The mixture A₄B in a one-dimensional trap, with contact forces

Four bosons A of mass 1 and one particle B of mass 6 move in ℝ, each with p²/2m + ½mx² (ħ = ω = 1). A pair at distance r has V = −δ(r) for AA and V = −δ(r) for AB. E is the ground-state energy.

Bounds, including those on the pairs' levels, are rounded outwards (lower ones down, upper ones up). The gap and percentages come from the printed numbers.

The total mass is 4 + 6 = 10. Post's identity makes H − 1/2 a sum of pair terms ½wp² + ½kr² + V, with k = mm′/10 and w = (m + m′)²/(10mm′). For gδ(r) the lowest level is η√(wk), where 2Γ(¾ − η/2)/Γ(¼ − η/2) = −γ and γ = g/(w³k)^¼.
pair | number | k | w | √(wk) | γ | η | level ≥
AA | 6 | 1/10 | 2/5 | 0.2000 | −3.53553 | −6.2302 | −1.2461
AB | 4 | 3/5 | 49/60 | 0.7000 | −1.3226 | −0.7638 | −0.5347
So E ≥ 0.5 − 6 × 1.2461 − 4 × 0.5347 = −9.1154.

The internal kinetic energy of A₄ can be reshared, since any normalized mix of pᵢ − P/N, pⱼ − P′/N′ and two species' relative momentum is conjugate to r, with P and P′ their total momenta. A share s from N bosons of total mass M gives like pairs w = 4s/M, and n unlike pairs √w = Σ√(s(N − 1)²/Mn) + √((M + M′)²/10MM′n). A gives 0.68 (was 2/5) to AA and 0.32 (was 3/5) to AB (9 ms to optimize).
pair | w, rounded down | √(wk) | γ | η | level ≥
AA | 0.68 × 1 ≥ 0.68000 | 0.26077 | −2.37475 | −2.77738 | −0.7243
AB | [√(0.32 × 9/16) + √(5/48)]² ≥ 0.55802 | 0.5786 | −1.75985 | −1.4769 | −0.8546
Now E ≥ 0.5 − 6 × 0.7243 − 4 × 0.8546 = −7.2642.

From above take exp(−½Σar²), with a = 0.81 for AA and 2.6 for AB. A pair has ⟨r²⟩ = (1/2)R and ⟨δ⟩ = 1/√(πR), where R is its resistance in a network of conductances a. Modes within A have stiffness 4 × 0.81 + 1 × 2.6 = 5.84. Energies are rounded up.
pair | R | (1/4)a(1/m + 1/m′) | (1/4)kR | ⟨V⟩ | all such pairs
AA | 2/5.84 ≈ 0.3425 | 0.4050 | 0.0086 | −0.9640 | −3.3024
AB | (3/4)/5.84 + 1/10.40 ≈ 0.22458 | 0.7584 | 0.0337 | −1.1905 | −1.5936
With the centre of mass, E ≤ −4.3960.

So −7.2642 ≤ E ≤ −4.3960. The gap 2.8682 is 27% of the trial state's Σ|⟨V⟩| = 10.5, and resharing closed 39% of Post's. Gaussians of the unrounded widths overshoot the reshared levels by totals of 1.5918 for AA and 1.2759 for AB, leaving 0.0005 for the trial state's extra kinetic energy and rounding.

Changing only AB gives:
V for AB | A's share to AB | Post | reshared | upper
δ(r) | 0.069 | −4.265 | −0.687 | 1.524
−0.5δ(r) | 0.17 | −6.939 | −4.005 | −2.275
−2δ(r) | 0.52 | −16.676 | −16.363 | −10.215